The ground-state spin of Mn₁₁ as an 11-site fragment of the face-centred cubic lattice

Sites 1, 2, 3, 4, 8, 9, 10, 11 are Mn⁴⁺ (s = 3/2); sites 5, 6, 7 are Mn³⁺ (s = 2). H = Σ J Sᵢ·Sⱼ over 14 bonds (model values, cm⁻¹):
J = 30 on 1–5, 2–5, 3–5, 4–5, 7–8, 7–9, 7–10, 7–11
J = 20 on 1–3, 2–4, 5–6, 6–7, 8–10, 9–11
Without diagonalizing, which total spin from 0 to 18 has the least energy E(S)? M is the total Sᶻ.

Bounds are rounded outwards (lower ones down, upper ones up). Differences and the percentage come from the printed bounds.

Lieb–Mattis fails on the loop 1–3–5–1, with its 3 antiferromagnetic bonds. A best collinear state turns 5, 7 down and frustrates 1–3, 2–4, 8–10, 9–11, for an energy −1060 + 2×180 = −700 and |M| = 10.

S(A) sums the spins on the sites A, and a ⊗ b → c gives the sizes of two spins and of their sum. In a coupled state Sᵢ acts as gᵢS(A) (projection theorem), with g = 1 at first. Joining A to B adds the energy K times the product S(A)·S(B), where K = Σ J gᵢgⱼ over the bonds between them:
  Align S(1,2,3,4,6) to 8: g = 3/16 for s = 3/2 and 1/4 for s = 2, inner bonds 2×20×2.25 = 90.
  Align S(8,9,10,11) to 6: g = 1/4, inner bonds 2×20×2.25 = 90.
  S₇ with S(8,9,10,11), 2 ⊗ 6 → 4: product (20 − 6 − 42)/2 = −14, K = 4×30×(1/4) = 30, energy −420; g scales by (6 − 14)/20 = −2/5 and 7/5.
  S(1,2,3,4,6) with S₅, 8 ⊗ 2 → 6: product (42 − 72 − 6)/2 = −18, K = 4×30×(3/16) + 20×(1/4) = 27.5, energy −495; g scales by (72 − 18)/42 = 9/7 and −2/7.
  S(1…6) with S(7…11), 6 ⊗ 4 → 10: product (110 − 42 − 20)/2 = 24, K = 20×(−2/5)×(9/28) = −18/7, energy −432/7.
So min E ≤ 2×90 − 420 − 495 − 432/7 = −5577/7, with S = 10. A matrix-product state certifies E(10) ≤ −810.34. Any sector with a lower bound above that is out.

Split H − 176M into solvable pieces and their symmetry images, whose minima add up to a lower bound. M′ is a piece's own M:
  15 S₁·S₃ − 45M′ is least at 3/2 ⊗ 3/2 → 2: 15×(−0.75) − 45×2 = −101.25; likewise S₂·S₄, S₈·S₁₀ and S₉·S₁₁
  7 S₅·S(1,3,6) − 28M′ is least at 2 ⊗ 5 → 3: 7×(−12) − 28×3 = −168; likewise S₅·S(2,4,6), S₇·S(6,8,10) and S₇·S(6,9,11)
  13.5 S₅·S(1,2,3,4) − 68M′ is least at 2 ⊗ 6 → 5: 13.5×(−9) − 68×5 = −461.5; likewise S₇·S(8,9,10,11)
  1.5 S₅·S(1,2,3,6) − 8M′ is least at 2 ⊗ 13/2 → 9/2: 1.5×(−15) − 8×(9/2) = −58.5 [8 images]
  2.5 S(1,3,5)² − 10M′ is least at spin 1: 2.5×2 − 10×1 = −5; likewise S(2,4,5)², S(7,8,10)² and S(7,9,11)²
Bonds in several pieces get their full J: 15 + 5 = 20 on 1–3; 13.5 + 7 + 5 + 3×1.5 = 30 on 1–5; 2×7 + 4×1.5 = 20 on 5–6 (and bonds equivalent by symmetry). The pieces' fields total 68 + 45 + 28 + 10 + 3×8 = 175 on 1, 2, 3, 4, 8, 9, 10, 11; 68 + 2×28 + 2×10 + 4×8 = 176 on 5, 7; 4×28 + 8×8 = 176 on 6. The field missing on single spins costs at most 8×1×(3/2) = 12. Subtract the squares' s(s+1) terms, 135. The sum is −4×101.25 − 4×168 − 2×461.5 − 8×58.5 − 4×5 − 12 − 135 = −2635, so at M = S, E(S) ≥ −2635 + 176S. That reaches −810.34 at S ≈ 10.37, and excludes S ≥ 11.

A moment bound minimizes ⟨H⟩ requiring only ⟨O†O⟩ ≥ 0 for spin polynomials O of a given degree (at degree 3, scalars and vectors on connected sites), and that S² acts as S(S+1) in the moments used. Optimality adds two facts about a sector's lowest state: ⟨[H, Sᵢ·Sⱼ×Sₖ]⟩ = 0, and ⟨[O, [H, O]]⟩ ≥ 0 for O = Σ c Sᵢ·Sⱼ. Certified bounds on E(S) (costs are for S = 10), with a dash where one wasn't run:
S | multiplets | degree 1 (8 moments, <0.1 s) ≥ | degree 2 (99, <0.1 s) ≥ | + optimality (99, 0.1 s) ≥ | + degree 3 (243, 0.4 s) ≥ | trial ≤
0 | 23,225 | −840.01 | −682.28 | – | – | –
1 | 65,881 | −874.65 | −712.98 | – | – | –
2 | 98,130 | −900.01 | −737.17 | – | – | –
3 | 115,955 | −924.86 | −757.70 | – | – | –
4 | 118,695 | −949.55 | −777.18 | – | – | –
5 | 108,762 | −974.17 | −794.13 | – | – | –
6 | 90,539 | −998.75 | −807.86 | – | – | –
7 | 68,935 | −1023.26 | −816.58 | −816.44 | −814.91 | −807.22
8 | 48,115 | −1044.62 | −820.11 | −819.98 | −818.56 | −808.53
9 | 30,763 | −1060.95 | −818.45 | −818.29 | −817.03 | −809.41
10 | 17,958 | −1072.27 | −810.58 | −810.52 | −810.36 | −810.34
11 | 9515 | −1078.57 | −633.13 | −632.71 | −629.57 | −626.79
The spins not listed are already excluded.

Degree 1 removes none; degree 2 removes S = 0 to 6; optimality removes none; degree 3 removes none. E(10) is enclosed to 0.02 cm⁻¹ (0.0025% of 810.34). The bounds don't decide among S = 7 to 10. The trial energy for S = 9 is 0.93 cm⁻¹ above that for 10, and E(9) is enclosed to 7.62.

Uncertified mean ⟨Sᶻᵢ⟩ at M = S = 10 in the last relaxation (trial state in brackets): 1.44 (1.44) on {1,2,3,4,8,9,10,11}, −1.72 (−1.72) on {5,7}, 1.93 (1.93) on {6}. Over all sites they add up to M, apart from rounding.